How much frustration a ferromagnet on a bond-depleted face-centred cubic lattice survives, J = (J₁, −1, −0.5)

Spins 1/2 sit on an infinite face-centred cubic lattice with 1/2 of its bonds removed. Its 3D cell has two sites (A1, A2), and A1(1,0,−1) is A1 shifted by (1,0,−1) cells. Each cell's six bonds form three symmetry classes:
class 1, J₁ > 0: A1–A1(1,0,−1), A2–A2(1,0,−1) (making chains)
class 2, J₂ = −1: A1–A1(1,0,0), A2–A2(0,0,1) (making chains)
class 3, J₃ = −0.5: A1–A2, A1–A2(0,1,−1) (making chains)
H = Σ J Sᵢ·Sⱼ counts each bond once, with ħ = 1. Bound J₁*, the largest J₁ at which the fully polarized state is a ground state.

Bounds are rounded outwards (lower ones down, upper ones up). Gaps and percentages come from the printed bounds.

Let p₁, p₂, p₃ average the singlet projector Π = 1/4 − S·S by class. A cell's energy exceeds the polarized state's by −2J₁p₁ + 2p₂ + p₃. Three spins obey aΠ₁₂ + bΠ₂₃ ≥ Π₁₃/(1/a + 1/b) for a, b > 0, like conductances in series. The path A1–A2(0,1,−1)–A2(0,1,−2)–A1(0,0,−1)–A1(1,0,−1) spans a class-1 bond. Sharing each ferromagnetic coupling among that path's symmetry copies gives 1/2 to each of its two class-2 bonds and 1/4 to each of its two class-3 bonds. So J₁* ≥ 1/(2 × 2 + 2 × 4) = 1/12.

To test a magnon, tilt the spins by small angles proportional to u = 4, 1 on A1, A2, changing sign with each step along the second or third axis. A bond's Π is then proportional to (Δu)², and by class Σ(Δu)² is 2² + 8² = 68, 4 and 2 × 3² = 18. So J₁* ≤ (4 + 0.5 × 18)/68 = 13/68 < 0.192.

Each of these optimized states lies below the polarized one for J₁ over its entry, by interval arithmetic.
state | J₁* ≤
one magnon, with Bloch phases (0°, 180°, 180°) per cell | 0.191
four unentangled spins, repeated by (1,1,−1) (1,0,0) (1,0,−2), with p₁ = 0.06 | 0.205
one 16-site cluster, repeated by (2,1,−1) (1,0,2) (1,−1,−1), with p₁ = 0.07 | 0.205
two 12-site clusters joined by four 4-site, two 3-site and one 2-site gate, repeated by (3,1,−3) (1,0,2) (1,−1,−1), with p₁ = 0.07 | 0.205
A search for compact bound states of two, three or four magnons found none that beats one magnon.

Spread the coefficients of −2J₁p₁ + 2p₂ + p₃ over a cluster to make an operator W, perhaps with added terms whose weights cancel over equivalent places. If W ≥ 0, then summing its symmetry copies shows that no state lies below the polarized one, so J₁* ≥ J₁. Here are six of 50 clusters tried with tuned weights, each the best trade-off of bound and simplicity in its size range, except V, picked as a weaker contrast:
I, a pentagon with one of its 18 neighbours: A1, A2, A2(0,0,1), A2(1,0,0), A1(1,0,0), A2(0,0,−1)
II, a square with four of its 16 neighbours: A1, A2, A2(1,0,−1), A1(1,0,−1), A1(1,0,0), A2(0,0,−1), A1(0,0,−1), A2(1,0,0)
III, a square with six of its 16 neighbours: A1, A2, A2(1,0,−1), A1(1,0,−1), A1(1,0,0), A2(0,0,−1), A1(0,0,−1), A2(1,0,0), A1(2,0,−1), A2(1,0,−2)
IV, a square with eight of its 16 neighbours: A1, A2, A2(1,0,−1), A1(1,0,−1), A1(1,0,0), A2(0,0,−1), A1(0,0,−1), A2(1,0,0), A1(2,0,−1), A2(1,0,−2), A1(−1,0,0), A2(0,0,1)
V, A1 with its six neighbours and six further sites: A1, A1(1,0,−1), A1(−1,0,1), A1(1,0,0), A1(−1,0,0), A2, A2(0,1,−1), A1(0,0,1), A1(0,0,−1), A2(0,1,0), A2(0,0,−1), A2(−1,0,0), A2(1,1,−1)
VI, a square with eight of its 16 neighbours and two further sites: A1, A2, A2(1,0,−1), A1(1,0,−1), A1(1,0,0), A2(0,0,−1), A1(0,0,−1), A2(1,0,0), A1(2,0,−1), A2(1,0,−2), A1(2,0,−2), A2(2,0,−2), A1(1,0,−2), A2(2,0,−1)
The table has the best J₁ at which a search by Newton's method certified each, to 0.001, with the number of free weights in brackets.
cluster | sites | equal weights | tuned weights | added pair terms | added four-site terms | gap relative to 0.191 | seconds
I | 6 | 0.071 | 0.083 (3) | 0.083 (5) | none free | 57% | 0.3
II | 8 | 0.115 | 0.116 (3) | 0.116 (6) | 0.116 (9) | 39% | 0.6
III | 10 | 0.117 | 0.126 (5) | 0.130 (11) | 0.130 (29) | 32% | 2
IV | 12 | 0.112 | 0.127 (7) | 0.130 (18) | not run | 32% | 4
V | 13 | 0.071 | 0.083 (6) | 0.141 (20) | not run | 26% | 11
VI | 14 | 0.115 | 0.132 (10) | 0.141 (29) | not run | 26% | 32

At J₁ = 0.13, number the sites of VI from 1 to 14 and share out these weights evenly:
Π, class 1, total −0.26: −0.107 over 1–4, 2–3; −0.108 over 3–12, 4–11; −0.023 over 5–9, 6–10; −0.022 over 7–13, 8–14
Π, class 2, total 2: 0.428 over 1–5, 2–6; 0.569 over 3–8, 4–7; 0.572 over 3–10, 4–9; 0.431 over 11–13, 12–14
Π, class 3, total 1: 0.105 over 1–2; 0.215 over 3–4; 0.288 over 5–8, 6–7; 0.287 over 9–14, 10–13; 0.105 over 11–12
Interval Cholesky factorization proves W ≥ 0.00053 outside the polarized multiplet, where it vanishes, so J₁* ≥ 0.13. The table's 0.132 comes from a separate certificate at that J₁, with the weights tuned to seven decimals.

The best lower bound is the table's entry for V with added pair terms, whose certificate isn't printed. So 0.141 ≤ J₁* ≤ 0.191. Cluster V closes 54% of the distance from 1/12 to 0.191. No state tried beats the single magnon's 0.191, but the bounds leave room for one.